Weighted clusters for a compass-type model on the checkerboard lattice, K = (1, 1)

Spins 1/2 with Pauli matrices σ = (X, Y, Z) sit on the infinite checkerboard lattice (a square lattice with both diagonals in every other square). Its 2D cell has four sites (A1 to A4), and A2(−1,0) is A2 shifted by (−1,0) cells. Each cell's twelve bonds form two symmetry classes:
class 1, K₁ = 1: x-bonds A1–A2(−1,0), A1–A3(0,−1), A2–A4(0,−1), A3–A4(−1,0); y-bonds A1–A2, A1–A3, A2–A4, A3–A4 (making a connected net)
class 2, K₂ = 1: x-bonds A1–A4(−1,−1), A2–A3(1,−1); y-bonds A1–A4, A2–A3 (making chains)
H = Σ K σᵞᵢσᵞⱼ counts each bond once. Here γ is the bond's own axis. Bound the ground-state energy per site, e.

Bounds are rounded outwards (lower ones down, upper ones up), and a tiny safety margin can shift even round values. Gaps and percentages come from the printed numbers.

Let k₁, k₂ be the means of ⟨σᵞσᵞ⟩ over each class. Then e = 2k₁ + k₂. A symmetry that permutes the bonds' axes permutes X, Y and Z with them, by a rotation that includes time reversal if the permutation is odd. A site's half of its bonds splits by axis into anticommuting sums, with norms (1.5, 1.5) at A1. Their squares add, so e ≥ −√(1.5² + 1.5²) ≥ −2.1214.

Any state bounds e from above. These repeat a unit along the given cell vectors, perhaps with commuting or disjoint gates on top, so that interval arithmetic can evaluate them on the infinite lattice.
optimized unit | repeated by | e ≤
four unentangled spins | (1,0) (0,1) | −0.5 + 10⁻⁶
four spins with 12 commuting gates exp(−iθSᶻSᶻ), one a bond, in local axes | (1,0) (0,1) | −0.6865
one 16-site cluster | (2,0) (0,2) | −0.7029
one 16-site cluster joined by four 4-site gates | (2,−2) (1,1) | −0.7215

For Anderson's cluster bound, spread one cell's total couplings, 8 for k₁ and 4 for k₂, over the matching terms in a cluster, to make an operator W. Averaged over its symmetry copies, ⟨W⟩ = 4e in the ground state, so e ≥ λ/4 for its lowest eigenvalue λ. The weights can be tuned, and other terms added with weights that cancel over equivalent places, since neither changes that average. These are six of 50 clusters tried with tuned weights, each the best trade-off of bound and simplicity in its size range, except III, picked as a weaker contrast:
I, a tetrahedron: A1, A2(−1,0), A3(0,−1), A4(−1,−1)
II, A1 with its six neighbours: A1, A4, A4(−1,−1), A2, A3, A2(−1,0), A3(0,−1)
III, a tetrahedron with four of its twelve neighbours: A1, A2(−1,0), A3(0,−1), A4(−1,−1), A4, A2(0,−1), A3(−1,0), A1(−1,−1)
IV, A1 with its six neighbours and two further sites: A1, A4, A4(−1,−1), A2, A3, A2(−1,0), A3(0,−1), A4(−1,0), A4(0,−1)
V, a class-2 bond with its eight neighbours: A1, A4(−1,−1), A2(−1,0), A3(0,−1), A4, A1(−1,−1), A2, A3, A2(−1,−1), A3(−1,−1)
VI, a class-1 square with its eight neighbours: A1, A2, A4(0,−1), A3(0,−1), A3, A4, A1(1,0), A1(0,−1), A2(−1,0), A2(0,−1), A3(1,−1), A4(−1,−1)

The table has certified lower bounds on e, with the number of free weights in brackets. The gap is from a row's best bound to the best trial state's energy, relative to that energy's magnitude, 0.7215.
cluster | sites | bonds by class | equal weights | tuned weights | added pair terms | added four-site terms | gap | seconds
I | 4 | 4+2 | −1.0001 | none free | none free | none free | 39% | <0.1
II | 7 | 8+4 | −0.8536 | −0.7962 (2) | −0.7962 (6) | −0.7962 (12) | 10% | 0.1
III | 8 | 4+6 | −1.7383 | −1.0001 (1) | −1.0001 (4) | none free | 39% | 0.3
IV | 9 | 12+4 | −1.1538 | −0.7962 (3) | −0.7962 (17) | not run | 10% | 0.2
V | 10 | 12+6 | −0.8727 | −0.7962 (5) | −0.7962 (22) | not run | 10% | 0.6
VI | 12 | 16+8 | −0.8536 | −0.7961 (2) | −0.7961 (12) | not run | 10% | 1
On VI, tuned weights close 44% of the gap from −0.8536 and added pair terms none. The 7 sites of II beat the 8 of III by 0.2039.

Number the sites of II from 1 to 7. Each row's terms share its weight evenly.
for | terms | equal weight | mean in a ground state of that W | tuned weight
k₁ | 1–4, 1–5, 1–6, 1–7 | 4 | −0.212 | 5.57
k₁ | 2–4, 2–5, 3–6, 3–7 | 4 | −0.300 | 2.43
k₂ | 1–2, 1–3 | 2 | −0.283 | 2.78
k₂ | 4–5, 6–7 | 2 | −0.400 | 1.22
Equal weights let k₁ be −0.300 on 2–4 but −0.212 on the equivalent 1–4. Tuning gives these two terms the weights 0.61 and 1.4, and both means become −0.288 in a mixture of the tuned W's lowest states. With these rounded weights, interval Cholesky factorization proves W ≥ −3.1858, so e ≥ −0.7965. The table's −0.7962 comes from a separate certificate, with the weights tuned to seven decimals.

The best lower bound is the table's entry for VI with tuned weights, whose certificate isn't printed. So −0.7961 ≤ e ≤ −0.7215, which is 0.2215 to 0.2961 below the unentangled state's −0.5. Diagonalizing 16 sites with periods (2,0) (0,2) gives an uncertified −0.7783.
uncertified mean | optimum of cluster VI | best trial state | difference × coefficient in e
k₁ | −0.2586 | −0.3519 | −0.1866
k₂ | −0.2788 | −0.0178 | 0.2610
The last column adds up to 0.0744, which differs from cluster VI's gap of 0.0746 owing to rounding.

Retuning cluster II, without added terms, at other values of K₂ gives these bounds, beside its uncertified means:
K₂ | e ≥ | k₁ | k₂
0.25 | −1.0843 | −0.61 | 0.52
0.5 | −0.9610 | −0.59 | 0.45
0.75 | −0.8552 | −0.57 | 0.38
1.25 | −0.9392 | −0.07 | −0.64
1.5 | −1.1048 | −0.05 | −0.67
2 | −1.4470 | −0.03 | −0.69
Used as a trial state at another K₂, the original ground state has energy e + (k₂)(K₂ − 1), which can't be below that row's bound. Since e ≤ −0.7215, K₂ = 2 gives k₂ ≥ (−1.4470 + 0.7215)/1 ≥ −0.726 and K₂ = 0.5 gives k₂ ≤ (−0.9610 + 0.7215)/(−0.5) ≤ 0.479.